Charge transfer with four strictly correlated electrons on 7 sites of a triangular lattice

A finite lattice model has four electrons, at most one per site. Along two unit vectors at 60°, the sites are A (2,0), B (3,0), C (4,0), D (0,1), E (1,1), F (2,1), G (1,2):

     A B C
  D E F
     G

The gate-screened pair energy 120(1/r − 1/√(r² + 9)) is rounded to w = 82, 35, 27, 15, 8 at squared distances r² = 1, 3, 4, 7, 13. For 0 ≤ x ≤ 0.8 the mean occupations are ρ = A 0.3, B 1 − x, C 0.2 + x, D 0.6, E 0.1 + x, F 0.9, G 0.9 − x. A plan is a mixture of configurations (lists of occupied sites) with these means, and V(x) is the least mean repulsion of any plan.

The pair energies are
   B  C  D  E  F  G
A 82 27 35 82 82 35
B    82 15 35 82 27
C        8 15 35 15
D          82 27 35
E             82 82
F                82

Lower bounds. For a potential u on the sites, let c be the least of repulsion minus summed u over the 35 configurations. Averaging over a plan gives V(x) ≥ c + Σ u_i ρ_i(x), a line of slope u_C + u_E − u_B − u_G. Each u below is optimal at the stated x, and a configuration that attains c is in brackets.
1. At x = 0, u = (122, 153, 39, 0, 110, 161, 86) has c = 268 − 400 = −132 (ABCG) and Σuρ = 430.7 − 90x, so V ≥ 298.7 − 90x.
2. At x = 0.8, u = (74, 82, 16, 0, 109, 137, 62) has c = 214 − 227 = −13 (ACDF) and Σuρ = 297.4 − 19x, so V ≥ 284.4 − 19x.
3. Lines 1 and 2 cross at x ≈ 0.20, where u = (98, 106, 16, 0, 109, 137, 62) has c = 229 − 266 = −37 (ABDG) and Σuρ = 328.6 − 43x, so V ≥ 291.6 − 43x.
4. Lines 1 and 3 cross at x ≈ 0.15, where u = (122, 130, 16, 0, 114, 161, 67) has c = 323 − 413 = −90 (ABDF) and Σuρ = 386.4 − 67x, so V ≥ 296.4 − 67x.

Upper bounds. At both ends, and wherever the highest line changes, a plan attains it:
x = 0: 0.6 BDFG + 0.2 ABFG + 0.1 ABCG + 0.1 BCEF costs 0.6·268 + 0.2·390 + 0.1·268 + 0.1·331 = 298.7.
Lines 1 and 4, x = 2.3/23 = 0.1: 0.5 BDFG + 0.2 BCEF + 0.1 ABDG + 0.1 ABFG + 0.1 ACFG costs 0.5·268 + 0.2·331 + 0.1·229 + 0.1·390 + 0.1·276 = 289.7.
Lines 4 and 3, x = 4.8/24 = 0.2: 0.5 BDFG + 0.2 BCEF + 0.1 ABDG + 0.1 ACEF + 0.1 ACFG costs 0.5·268 + 0.2·331 + 0.1·229 + 0.1·323 + 0.1·276 = 283.
Lines 3 and 2, x = 7.2/24 = 0.3: 0.5 BDFG + 0.2 ACEF + 0.1 ACDF + 0.1 BCEF + 0.1 BCEG costs 0.5·268 + 0.2·323 + 0.1·214 + 0.1·331 + 0.1·256 = 278.7.
x = 0.8: 0.5 CDEF + 0.2 ACEF + 0.1 ACDF + 0.1 BCEF + 0.1 BCEG costs 0.5·249 + 0.2·323 + 0.1·214 + 0.1·331 + 0.1·256 = 269.2.
Mixing neighbouring plans attains it in between, so V is exact throughout. Its greatest sag below its end-to-end chord is 8.94, and relative to that the largest gap was 26% with 2 lines and 13% with 3.

At a kink two potentials are optimal, so their difference stops a combination of counts n from fluctuating:
x | slope | in every optimal plan
0.1 | −90 → −67 | 4n(E) − 19n(G) − 23n(BC) = −42, and also n(BCG) = 2
0.2 | −67 → −43 | 24n(CD) + 19n(EG) = 43
0.3 | −43 → −19 | n(AB) = 1
For any bias b between −67 and −43, V(x) − bx is least at x = 0.2.